Delsarte–Yudin and Cohn–Woo three-point bounds for 21 particles on the sphere S² with the inverse-cube repulsion 1/r³

N = 21 classical particles lie on the unit sphere in ℝ³, and r is the chord between two. The energy E sums 1/r³ over all 210 pairs, and E₀ is its minimum.

Bounds are rounded outwards (lower ones down, upper ones up). The percentages that pairs and triples leave or close come from the printed bounds, and shares of the slack are rounded so that they add up.

With t = x·y = 1 − r²/2, a pair has f(t) = 1/(2 − 2t)^(3/2). The zonal polynomials of S² are P₁ = t, P₂ = (3t² − 1)/2, P₃ = (5t³ − 3t)/2, P₄ = (35t⁴ − 30t² + 3)/8, P₅ = (63t⁵ − 70t³ + 15t)/8, P₆ = (231t⁶ − 315t⁴ + 105t² − 5)/16, … By the addition theorem, each structure factor S_k = 1 + (2/21) Σ_pairs P_k(t) is a sum of squares. For h = Σ c_k P_k,
E = 220.5 c₀ − 10.5 h(1) + Σ_pairs (f − h) + 10.5 Σ_(k≥1) c_k S_k,
so E₀ ≥ 220.5 c₀ − 10.5 h(1) if h ≤ f and c₁, c₂, … ≥ 0.

Where should h touch f? The uniform moments are ⟨t^j⟩ = 0, 1/3, 0, 1/5, 0, 1/7, 0, 1/9, … If S₁ to S_m vanished, a particle's 20 partners would have Σ t^j = 21⟨t^j⟩ − 1 = −1, 6, −1, 16/5, −1, 2, −1, 4/3, … up to j = m. Rule m, the Gauss or Radau quadrature for these sums, puts w partners at each root t of a polynomial. As f's derivatives are nonnegative, its Hermite interpolant there is an h ≤ f. Each has c_k ≥ 0, and proves E₀ ≥ 10.5 Σ w f. The last column is the rule's own 1 + Σ w P_(m+1)(t), which no real configuration can make negative. All entries are calculated from the unrounded t and w.
m | polynomial | t (w) | f(t) | lower bound | S_(m+1)
1 | 20t + 1 | −1/20 (20) | 0.3286 | 69.0 | −8.9
2 | (t + 1)(19t − 5) | −1 (4.96), 5/19 (15.04) | 0.1250, 0.5590 | 94.7 | −9.2
3 | 17t² + 2t − 5 | −0.604 (9.84), 0.487 (10.16) | 0.1740, 0.9613 | 120.5 | −5.8
4 | (t + 1)(25t² − 6t − 5) | −1 (2.15), −0.343 (9.99), 0.583 (7.86) | 0.1250, 0.2272, 1.313 | 134.9 | −5.3
5 | 20t³ + 5t² − 10t − 1 | −0.798 (5.23), −0.097 (8.55), 0.645 (6.21) | 0.1466, 0.3077, 1.673 | 144.79 | −2.9
6 | (t + 1)(105t³ − 5t² − 45t + 1) | −1 (1.09), −0.642 (5.88), 0.022 (7.48), 0.668 (5.55) | 0.1250, 0.1680, 0.3657, 1.848 | 148.14 | −0.82
7 | 175t⁴ + 140t³ − 90t² − 60t + 3 | −0.938 (1.9), −0.580 (5.53), 0.047 (7.13), 0.671 (5.45) | 0.1311, 0.1780, 0.3800, 1.874 | 148.54 | 4.9
At m = 8, the rule has a root outside (−1, 1). Rule 7 has S₉ = 4.2, S₁₀ = −3.0, S₁₁ = 0.75, S₁₂ = 0.45, S₁₃ = 0.55. Imposing S_k ≥ 0 up to k = 24 gives 148.75.

For an explicit h of degree 5, round the nodes to −0.8, −0.8, −0.1, −0.1, 0.65, 0.65 (doubled where h is tangent). Calculated unrounded and shown to 4 decimals, f's divided differences are
order 0: 0.1464, 0.1464, 0.3065, 0.3065, 1.7075, 1.7075
order 1: 0.122, 0.2286, 0.4179, 1.868, 7.3177
order 2: 0.1524, 0.2704, 1.9335, 7.2663
order 3: 0.1686, 1.147, 7.1104
order 4: 0.6748, 4.1127
order 5: 2.371
h = 0.1464 + 0.122(t + 0.8) + 0.1524(t + 0.8)² + 0.1686(t + 0.8)²(t + 0.1) + 0.6748(t + 0.8)²(t + 0.1)² + 2.371(t + 0.8)²(t + 0.1)²(t − 0.65)
= 0.3468 + 0.391t − 0.06t² + 0.909t³ + 3.4014t⁴ + 2.371t⁵
= 1.007 + 1.9526 P₁ + 1.9036 P₂ + 1.4174 P₃ + 0.7775 P₄ + 0.3011 P₅.
Here f − h = (t + 0.8)²(t + 0.1)²(t − 0.65)² f⁽⁶⁾(ξ)/720 ≥ 0, h(1) = 7.359 and E₀ ≥ 144.7.

Could real particles follow rule 7? Call its shells A, B, C, D. The polynomials ℓ_a = Σ ℓ_ak P_k that are 1 on shell a and 0 on the others are 0.0488 − 0.3794 P₁ + 0.1621 P₂ − 0.7063 P₃, 0.3664 − 0.149 P₁ + 0.5222 P₂ + 1.4257 P₃, 0.2149 − 0.3255 P₁ − 1.4649 P₂ − 1.0378 P₃, 0.37 + 0.8539 P₁ + 0.7806 P₂ + 0.3184 P₃. Sums of their products would be uniform averages, so a pair in shell c, at t, would carry 21 Σ ℓ_ak ℓ_bk P_k(t)/n_k − ℓ_a(1)δ_bc − ℓ_b(1)δ_ac triangles with the other sides a and b, where n_k = 1, 3, 5, 7 counts harmonics. The table uses the unrounded t and ℓ, and takes each triangle on one of its sides.
ab on c | Gram determinant | count
AA on A | −3.287 | −0.035
AB on A | −2.116 | 0.109
AC on A | −0.678 | −0.235
AD on A | −0.029 | 1.06
BB on A | −1.184 | −0.383
BC on A | −0.167 | 1.611
BD on A | 0.064 | 4.192
CC on A | 0.112 | 5.54
CD on A | −0.391 | 0.21
DD on A | −1.625 | −0.016
BB on B | −0.401 | 0.733
BC on B | 0.356 | 2.358
BD on B | 0.328 | 1.569
CC on B | 0.656 | 1.819
CD on B | 0.174 | 2.396
DD on B | −0.76 | 0.041
CC on C | 0.994 | 1.528
CD on C | 0.548 | 1.71
DD on C | 0.139 | 1.821
DD on D | 0.253 | 2.027
The count is negative for AA on A, AC on A, BB on A and DD on A. The count is positive, although a negative determinant forbids the triangle, for AB on A, AD on A, BC on A, CD on A, BB on B and DD on B.

For three distinct particles x, y, z let u = x·y, v = x·z, p = y·z − uv and q = (1 − u²)(1 − v²). The zonal polynomials of the azimuths about x become Q₀ = 1, Q₁ = p, Q₂ = 2p² − q, Q₃ = 4p³ − 3pq, Q₄ = 8p⁴ − 8p²q + q², Q₅ = 16p⁵ − 20p³q + 5pq², … Averaged over triples, M_k[i, j] = 19⟨u^i v^j Q_k⟩ + ⟨u^(i+j) (1 − u²)^k⟩ is positive semidefinite, by the same addition theorem, and the Gram determinant requires q ≥ p². A semidefinite program adds this up to total degree D, and interval arithmetic verifies its bound.
D | moments | nearest shells t (w) with w > 0.06, uncertified | lower bound | seconds
14 | 146 | …, −0.27 (0.3), −0.06 (3.9), 0.14 (3.5), 0.65 (1.8), 0.68 (3.6) | 148.86 | 3.0
16 | 203 | …, −0.08 (3.5), 0.12 (3.8), 0.44 (0.3), 0.66 (3), 0.7 (2.2) | 149.306 | 12

The best of 1000 numerical descents has, numerically, the point group C2v, 9 kinds of site and the Delaunay coordinations 4 (×1), 5 (×10), 6 (×10), with t from −0.997 to 0.716. Its verified energy gives 149.306 ≤ E₀ ≤ 150.231. Pairs alone leave 0.99% of the upper bound. Triples close 7.4% of that at D = 14 and 37.5% at D = 16, leaving 0.62%.

At D = 16 the gain over pairs (uncertified) falls to 92% without M₀, 24% without M₁, 57% without M₂, 57% without M₃, 76% without M₄ and 76% without M₅. It stays above 95% without q ≥ p². These tests don't cover the other constraints. S₁ to S₁₀ are 0, 0.00048, 0.00026, 0.00077, 0.00041, 0.018, 0.30, 5.1, 1.6, 0.19 in the relaxed optimum (where 0 means under 10⁻⁴) and 7.1×10⁻⁶, 1.7×10⁻⁵, 0.00032, 0.011, 0.021, 0.0089, 0.56, 5.0, 0.77, 0.86 in the trial. On the trial, the certificate's slack comes from penalized triangles (72%), M₄ (9%) and smaller terms (19%). No pair's slack can exceed the gap, so interval bounds on it show that a ground state has every r ≥ 0.47.